Ising model on the centred rectangular lattice, with J₁, J₃, Y and h

The infinite centred rectangular lattice consists of the integer points (x, y) with x + y even, with metric R² = x² + 2y². Each site has a spin σ = ±1, and H = Σ J σᵢσⱼ + Σ Y σᵢσⱼσₖσₗ − Σ h σᵢ, counting each pair once, with couplings labelled by symmetry class. Y acts on every image of the rhombus (1,−1), (0,0), (2,0), (1,1) (1 per site).

class | R² | example | pairs per site
1 | 3 | (0,0) to (1,1) | 2
3 | 8 | (0,0) to (0,2) | 1

Bound the ground-state energy per site, E₀, for (J₁, J₃, Y, h) = (3, 1, 1, 8), (3, 1, 1, 15), (3, −1, 1, 10) and (3, 1, −1, 1).

With spatial averages M = ⟨σ⟩, C = ⟨σᵢσⱼ⟩ and U = ⟨σᵢσⱼσₖσₗ⟩, the energy per site is E = 2J₁C₁ + J₃C₃ + YU − hM. An inequality that holds in every state of a small cluster can be averaged over all the cluster's symmetry images. That makes it a linear constraint on these moments in any configuration, periodic or not. Below, a, b, c, … are the values on a cluster's sites, in order, and brackets give the classes of their pairs. Each step adds a constraint that the last optimum violates, and minimizes E again. The steps were picked from a wider search, with the final certificate known.

For (3, 1, 1, 8), E = −8M + 6C₁ + C₃ + U. Term by term, E ≥ −16 at the moments (M, C₁, C₃, U) = (1, −1, −1, −1).
On the pair a (0,0), b (1,1) [in class 1], L₁ = ⟨(1−a)(1−b)⟩ = 1 − 2M + C₁ ≥ 0. It was −2 at the last optimum; now linear programming gives E ≥ −8 at (0, −1, −1, −1).
On the triangle a (0,0), b (1,1), c (0,2) [ab, bc in class 1; ac in 3], ⟨(a+b+c)²⟩ = 3 + 4C₁ + 2C₃ ≥ 1, as the sum is odd, so L₂ = 1 + 2C₁ + C₃ ≥ 0. It was −2; now E ≥ −6 at (1/2, 0, −1, −1).
On (0,0), (0,2) [in class 3], L₃ = ⟨(1−a)(1−b)⟩ = 1 − 2M + C₃ ≥ 0. It was −1, but (1/3, −1/3, −1/3, −1) still reaches −6.
On the rhombus a (1,−1), b (0,0), c (2,0), d (1,1), add these lines, whose means follow the arrows:
  ab + ac + bd + cd → 4C₁
  2abcd → 2U
Over 2⁴ states the least sum is −2, so L₄ = 1 + 2C₁ + U ≥ 0. It was −2/3; now E ≥ −16/3 at (1/3, −1/3, −1/3, −1/3).
The certificate is E + 16/3 = (10/3)L₁ + (1/3)L₂ + (2/3)L₃ + L₄, in which no term is negative. From above, a search of periodic cells suggests σ = −1 only where y ≡ 0 mod 3 (3-site cell). Per cell 4 of 6 and 2 of 3 pairs are antiparallel, which matches the optimum, so E₀ = −16/3.
Relative to the ordering energy (a uniformly random configuration’s energy minus this one’s), 16/3, the gap went 200%, 50%, 13%, 13%, 0, and dropping one constraint reopens it to 125% (L₁), 13% (L₂), 13% (L₃) or 13% (L₄). For general couplings the multipliers are (2J₁ − 2J₃ − 2Y + h)/3 on L₁, (4J₁ + 2J₃ − 4Y − h)/6 on L₂, (4J₃ + 4Y + h − 4J₁)/6 on L₃ and Y on L₄. Varying h alone, the proof holds for 4 ≤ h ≤ 10. Below 4 the structure is beaten by σ = −1 only where x ≡ 0 mod 2 (2-site cell), with moments (0, −1, 1, 1). Above 10 it is beaten by σ = −1 only at (0,0), with periods (2,2), (2,−2) (4-site cell), with moments (1/2, 0, 0, −1).

For (3, 1, 1, 15), E = −15M + 6C₁ + C₃ + U. With L₁ to L₄, E ≥ −9 at (1, 1, 1, −1).
On the sites of L₄, add:
  −(ab + ac + bd + cd) → −4C₁
  2abcd → 2U
Over 2⁴ states the least sum is −2, so L₅ = 1 − 2C₁ + U ≥ 0. It was −2; now E ≥ −17/2 at (1/2, 0, 0, −1).
The certificate is E + 17/2 = (13/2)L₁ + L₃ + (1/4)L₅ + (3/4)(1 + U). Take σ = −1 only at (0,0), with periods (2,2), (2,−2) (4-site cell). Per cell 4 of 8 and 2 of 4 pairs are antiparallel, which matches the optimum, so E₀ = −17/2.
Relative to the ordering energy, 17/2, the gap went 5.9%, 0, and dropping one constraint reopens it to 124% (L₁), 12% (L₃) or 5.9% (L₅). The simpler choice of σ = −1 only where y ≡ 0 mod 3 (3-site cell) has moments (1/3, −1/3, −1/3, −1/3), so the certificate's nonzero terms are L₅ = 4/3 and 1 + U = 2/3, and it lies (1/4)·(4/3) + (3/4)·(2/3) = 5/6 above the lower bound.

For (3, −1, 1, 10), E = −10M + 6C₁ − C₃ + U. With L₁ to L₅, E ≥ −7 at (1/2, 0, 1, −1).
On the sites of L₄, add:
  −(b + c) → −2M
  −ad → −C₃
  abcd → U
Over 2⁴ states the least sum is −2, so L₆ = 2 − 2M − C₃ + U ≥ 0. It was −1; now E ≥ −20/3 at (1/3, −1/3, 1, −1/3).
The certificate is E + 20/3 = (14/3)L₁ + (2/3)L₄ + (1/3)L₆ + (2/3)(1 − C₃). Take σ = −1 only where x ≡ 0 mod 3 (3-site cell). Per cell 4 of 6 and 0 of 3 pairs are antiparallel, which matches the optimum, so E₀ = −20/3.
Relative to the ordering energy, 20/3, the gap went 5.0%, 0, and dropping one constraint reopens it to 140% (L₁), 20% (L₄) or 5.0% (L₆). As U = −1/3 − (2/3)L₁ + (1/3)L₄ + (2/3)L₆ − (2/3)(1 − C₃), any configuration within ε of E₀ has −1/3 − ε ≤ U ≤ −1/3 + 2ε.

For (3, 1, −1, 1), E = −M + 6C₁ + C₃ − U. With L₁ to L₆, E ≥ −6 at (0, −1, 1, 1).
The certificate is E + 6 = (1/2)L₁ + L₂ + (7/2)(1 + C₁) + (1 − U). Take σ = −1 only where x ≡ 0 mod 2 (2-site cell). Per cell 4 of 4 and 0 of 2 pairs are antiparallel, which matches the optimum, so E₀ = −6.
Relative to the ordering energy, 6, dropping one constraint reopens the gap to 17% (L₁) or 33% (L₂). For general couplings the multipliers are h/2 on L₁, J₃ on L₂, (4J₁ − 4J₃ − h)/2 on (1 + C₁) and −Y on (1 − U). Varying h alone, the proof holds for 0 ≤ h ≤ 8.

The searches whose results were kept took 0.5 s.